Completing the square for a hindered plane rotor

(a) A plane rotor has H = −d²/dθ² + V with V = (1/2) cos θ + (1/4) cos 2θ, on 2π-periodic functions and in units of its rotational constant. E₀ is its lowest energy. Bound E₀ from below by factorizing H, and from above by a trial state.
(b) As in (a), with V = (1/2) cos θ + 4 cos 2θ.

Bounds are rounded outwards (lower ones down, upper ones up). Gaps, and the percentages by which bounds miss, come from the rounded numbers as printed.

(a) The ground state has no node, so work among states even in θ. With c = cos θ ∈ [−1, 1], V = c²/2 + c/2 − 1/4.

For real W(θ), integrating ‖ψ′ + Wψ‖² by parts gives H = A†A + U, with A = d/dθ + W and U = V + W′ − W². As A†A ≥ 0, E₀ ≥ inf U, and a number lies under U if the difference can be written with no negative term.

With W = ac² sin θ, U = a²c⁶ − a²c⁴ + 3ac³ + c²/2 + (1/2 − 2a)c − 1/4, and inf U is largest near a = 0.0776. For W = (c²/12) sin θ,
  W′ = c³/4 − c/6 and W² = c⁴/144 − c⁶/144
  U = c⁶/144 − c⁴/144 + c³/4 + c²/2 + c/3 − 1/4
  U + 1/3 = (c + 1)[(3/16)(c + 2/3)² + c²(c + 1)[(1/144)(c − 1)² + 1/144] + 7c²/144] ≥ 0
so E₀ ≥ −1/3 > −0.33334.

With W = (bc + a) sin θ, U = b²c⁴ + 2abc³ + (a² − b² + 2b + 1/2)c² + (−2ab + a + 1/2)c − a² − b − 1/4, and inf U is largest near a = −0.356 and b = −0.242. For W = (−c/4 − 11/30) sin θ,
  W′ = −c²/2 − 11c/30 + 1/4 and W² = −c⁴/16 − 11c³/60 − 259c²/3600 + 11c/60 + 121/900
  U = c⁴/16 + 11c³/60 + 259c²/3600 − c/20 − 121/900
  U + 101/720 = (c − 1/5)²(c + 1)(c/16 + 7/48) + c²/144 ≥ 0
so E₀ ≥ −101/720 > −0.14028.

Upper bound. The mean energy of any trial state is at least E₀. Take ψ = 1 − 2c/5, so that ψ′ = (2/5) sin θ. Averaging over the normalized measure, ⟨cⁿ⁺²⟩/⟨cⁿ⟩ = (n + 1)/(n + 2) and odd moments vanish, so ⟨c²⟩ = 1/2 and ⟨c⁴⟩ = 3/8. Then
  norm = ⟨4c²/25 − 4c/5 + 1⟩ = 2/25 + 1 = 27/25
  kinetic = ⟨−4c²/25 + 4/25⟩ = −2/25 + 4/25 = 2/25
  potential = ⟨2c⁴/25 − 8c³/25 + 3c²/50 + 7c/10 − 1/4⟩ = 3/100 + 3/100 − 1/4 = −19/100
and E₀ ≤ (2/25 − 19/100)/(27/25) = −11/108 < −0.10185.

A more flexible state does better. Take ψ = 1 − 2c/5 − 2c²/25, so that ψ′ = (4c/25 + 2/5) sin θ. With ⟨c⁶⟩ = 5/16 as well,
  norm = ⟨4c⁴/625 + 8c³/125 − 4c/5 + 1⟩ = 3/1250 + 1 = 1253/1250
  kinetic = ⟨−16c⁴/625 − 16c³/125 − 84c²/625 + 16c/125 + 4/25⟩ = −6/625 − 42/625 + 4/25 = 52/625
  potential = ⟨2c⁶/625 + 22c⁵/625 + 19c⁴/625 − 52c³/125 + c²/10 + 7c/10 − 1/4⟩ = 1/1000 + 57/5000 + 1/20 − 1/4 = −469/2500
and E₀ ≤ (52/625 − 469/2500)/(1253/1250) = −261/2506 < −0.10415.

So −0.14028 ≤ E₀ ≤ −0.10415, a gap of 13% of the zero-point energy (0.270). Numerically (uncertified) E₀ ≈ −0.104568. On the same scale the lower bounds −0.33334 and −0.14028 miss it by 85% and 13%, and the upper bounds −0.10185 and −0.10415 by 1.0% and 0.15%. In the numerical state, and for the last W, ⟨A†A⟩ makes up 4% of E₀ + 101/720 and ⟨U + 101/720⟩ the other 96%.

(b) With c = cos θ ∈ [−1, 1], V = 8c² + c/2 − 4.

With W = ac sin θ, U = a²c⁴ + (−a² + 2a + 8)c² + c/2 − a − 4, and inf U is largest near a = −2.18. For W = −2c sin θ,
  W′ = 2 − 4c² and W² = 4c² − 4c⁴
  U = 4c⁴ + c/2 − 2
  U + 17/8 = 4c⁴ + c/2 + 1/8 = 4(c² − 1/8)² + (c + 1/4)² ≥ 0
so E₀ ≥ −17/8 > −2.13.

With W = (bc + a) sin θ, U = b²c⁴ + 2abc³ + (a² − b² + 2b + 8)c² + (−2ab + a + 1/2)c − a² − b − 4, and inf U is largest near a = −0.104 and b = −2.29. For W = (−7c/3 − 1/12) sin θ,
  W′ = −14c²/3 − c/12 + 7/3 and W² = −49c⁴/9 − 7c³/18 + 87c²/16 + 7c/18 + 1/144
  U = 49c⁴/9 + 7c³/18 − 101c²/48 + c/36 − 241/144
  U + 97/50 = (49/9)(c² + c/28 − 1/5)² + (1/15)(c + 19/24)² + 59/8640 ≥ 0
so E₀ ≥ −97/50 = −1.94.

Upper bound. Take ψ = 1 − c/2, so that ψ′ = (1/2) sin θ. Averaging over the normalized measure, ⟨cⁿ⁺²⟩/⟨cⁿ⟩ = (n + 1)/(n + 2) and odd moments vanish, so ⟨c²⟩ = 1/2 and ⟨c⁴⟩ = 3/8. Then
  norm = ⟨c²/4 − c + 1⟩ = 1/8 + 1 = 9/8
  kinetic = ⟨−c²/4 + 1/4⟩ = −1/8 + 1/4 = 1/8
  potential = ⟨2c⁴ − 63c³/8 + 13c²/2 + 9c/2 − 4⟩ = 3/4 + 13/4 − 4 = 0
and E₀ ≤ (1/8)/(9/8) = 1/9 < 0.12.

A more flexible state does better. Take ψ = 1 − 4c²/5, so that ψ′ = (8c/5) sin θ. With ⟨c⁶⟩ = 5/16 as well,
  norm = ⟨16c⁴/25 − 8c²/5 + 1⟩ = 6/25 − 4/5 + 1 = 11/25
  kinetic = ⟨−64c⁴/25 + 64c²/25⟩ = −24/25 + 32/25 = 8/25
  potential = ⟨128c⁶/25 + 8c⁵/25 − 384c⁴/25 − 4c³/5 + 72c²/5 + c/2 − 4⟩ = 8/5 − 144/25 + 36/5 − 4 = −24/25
and E₀ ≤ (8/25 − 24/25)/(11/25) = −16/11 < −1.45.

So −1.94 ≤ E₀ ≤ −1.45, a gap of 20% of the zero-point energy (2.48). Numerically (uncertified) E₀ ≈ −1.526. On the same scale the lower bounds −2.13 and −1.94 miss it by 24% and 17%, and the upper bounds 0.12 and −1.45 by 66% and 3.1%. In the numerical state, and for the last W, ⟨A†A⟩ makes up 15% of E₀ + 97/50 and ⟨U + 97/50⟩ the other 85%.